Bottom of the lowest band, from local energies, in a tetragonal lattice with space group P42₁2

A particle in the infinite continuum has H = −∇² + V, where

V = −C₁ + 1.5 C₂ + 0.5 C₃
C₁ = cos z
C₂ = cos x sin z − cos y sin z
C₃ = sin 2x sin y + sin x sin 2y

The coordinates are the phases bᵢ·r of the cell's reciprocal basis, so ∇² = ∂x² + ∂y² + 0.75∂z², with energies in units of ħ²b₁²/2m. Reciprocal vectors G = (h, j, l) have integer entries, and |G|² = h² + j² + 0.75l². Bound the least energy E₀, which is measured from V's mean.

Bounds are rounded outwards (lower ones down, upper ones up). Percentages come from the printed numbers.

Term by term V ≥ −(1×1 + 1.5×2 + 0.5×2) = −5, and subdividing the cell proves V ≥ v = −3.17. To improve on E₀ ≥ −3.17, write H = (∇ + ∇S)†·(∇ + ∇S) + ε, with S real and periodic. Here ε = V + ∇²S − |∇S|² is the local energy of exp(−S). The first term is nonnegative and annihilates exp(−S), so min ε ≤ E₀ ≤ max ε (Barta).

Build S from C₁, C₂ and C₃. Each symmetrized wave C below has −∇²C = tC, so its coefficient in ∇Cᵢ·∇Cⱼ is that in CᵢCⱼ times (tᵢ + tⱼ − t)/2.

wave | t | size at most
C₁ | 0.75 | 1
C₂ | 1.75 | 2
C₃ | 5 | 2
C₄ = cos x cos y | 2 | 1
C₅ = cos 2z | 3 | 1
C₆ = cos 2x + cos 2y | 4 | 2
C₇ = cos x sin 2z − cos y sin 2z | 4 | 2
C₈ = cos x cos y cos 2z | 5 | 1
C₉ = sin 2x sin y cos z + sin x sin 2y cos z | 5.75 | 2
C₁₀ = cos 2x cos 2z + cos 2y cos 2z | 7 | 2
C₁₁ = cos 3x cos y + cos x cos 3y | 10 | 2
C₁₂ = sin 3x sin y sin z − sin x sin 3y sin z | 10.75 | 2
C₁₃ = cos 4x + cos 4y | 16 | 2
C₁₄ = cos 3x cos 3y | 18 | 1
C₁₅ = cos 4x cos 2y + cos 2x cos 4y | 20 | 2

C₁² = 1/2 + (1/2) C₅, so |∇C₁|² = 3/8 − (3/8) C₅
C₁C₂ = (1/2) C₇, so ∇C₁·∇C₂ = −(3/8) C₇
C₁C₃ = C₉, so ∇C₁·∇C₃ = 0
C₂² = 1/2 − C₄ − (1/2) C₅ + (1/4) C₆ + C₈ − (1/4) C₁₀, so |∇C₂|² = 7/8 − (3/4) C₄ − (1/8) C₅ − (1/16) C₆ − (3/4) C₈ + (7/16) C₁₀
C₂C₃ = (1/2) C₁₂, so ∇C₂·∇C₃ = −C₁₂
C₃² = 1/2 + (1/2) C₄ − (1/4) C₆ − (1/2) C₁₁ − (1/4) C₁₃ + (1/2) C₁₄ + (1/4) C₁₅, so |∇C₃|² = 5/2 + 2 C₄ − (3/4) C₆ + (3/4) C₁₃ − 2 C₁₄ − (5/4) C₁₅

For S = s₁C₁ + s₂C₂ + s₃C₃, ε has mean −0.375 s₁² − 0.875 s₂² − 2.5 s₃², and its terms include C₁ times −1 − 0.75 s₁, C₂ times 1.5 − 1.75 s₂ and C₃ times 0.5 − 5 s₃.

The coefficients −4/3, 6/7 and 0.1 would make ∇²S cancel V. Tuned for a term-by-term estimate, S = −0.072 C₁ + 0.43 C₂ + 0.1 C₃ gives
ε = −0.1887315 − 0.946 C₁ + 0.7475 C₂ + 0.118675 C₄ + 0.0250565 C₅ + 0.01905625 C₆ − 0.02322 C₇ + 0.138675 C₈ − 0.08089375 C₁₀ + 0.086 C₁₂ − 0.0075 C₁₃ + 0.02 C₁₄ + 0.0125 C₁₅.
The waves add up to at most 3.2018 in size, so E₀ ≥ −3.391, which is no better than v.

Tuned for the true minimum, S = −0.53 C₁ + 0.52 C₂ + 0.057 C₃ gives
ε = −0.35006 − 0.6025 C₁ + 0.59 C₂ + 0.215 C₃ + 0.196302 C₄ + 0.1391375 C₅ + 0.01933675 C₆ − 0.2067 C₇ + 0.2028 C₈ − 0.1183 C₁₀ + 0.05928 C₁₂ − 0.00243675 C₁₃ + 0.006498 C₁₄ + 0.00406125 C₁₅.
At (0, π, 0), ε ≈ −1.414, and subdivision proves −1.453 ≤ ε ≤ 1.33 everywhere.

Since min ε is concave in S, it can be maximized numerically, and then proved by subdivision. The listed waves join S in order of their terms' sizes in the last ε above. The shortfall is measured from the upper end of −0.9467 ≤ E₀ ≤ −0.9466, which Ritz's method and a Schur complement give in 475 fully symmetric functions (the ground state is positive, so it has that symmetry).

waves in S | rounded coefficients of C₁, C₂, C₃ | E₀ ≥ | relative shortfall | time
C₁, C₂ and C₃ | −0.52, 0.51, 0.057 | −1.453 | 53% | 56 ms
+ C₇, C₁₀ | −0.70, 0.64, 0.074 | −1.256 | 33% | 0.2 s
+ C₄, C₅, C₈ | −0.66, 0.66, 0.062 | −1.094 | 16% | 3.1 s
+ C₆, C₉, C₁₁, C₁₂, C₁₃, C₁₄, C₁₅ | −0.65, 0.65, 0.089 | −1.060 | 12% | 0.8 s
+ 15 more from the previous row's ε | −0.73, 0.70, 0.083 | −1.018 | 7.5% | 1.2 s

The dual of the first row minimizes the energy over densities subject only to the uncertainty relation ⟨−∇²⟩ ≥ (9/64) ⟨C₁⟩²/⟨3/8 − (3/8) C₅⟩ and those for other mixtures of C₁, C₂ and C₃. These means are uncertified:

mean of | relaxed density | ground state
C₁ | 0.41 | 0.46
C₂ | −1.1 | −0.7
C₃ | 0 | −0.055
−∇² | 0.56 | 0.62

Second-order perturbation theory gives −1²×(1/2)/0.75 − 1.5²×(1/2)/1.75 − 0.5²×(1/2)/5 ≈ −1.335, which is provably too low, by about 41% of |E₀|.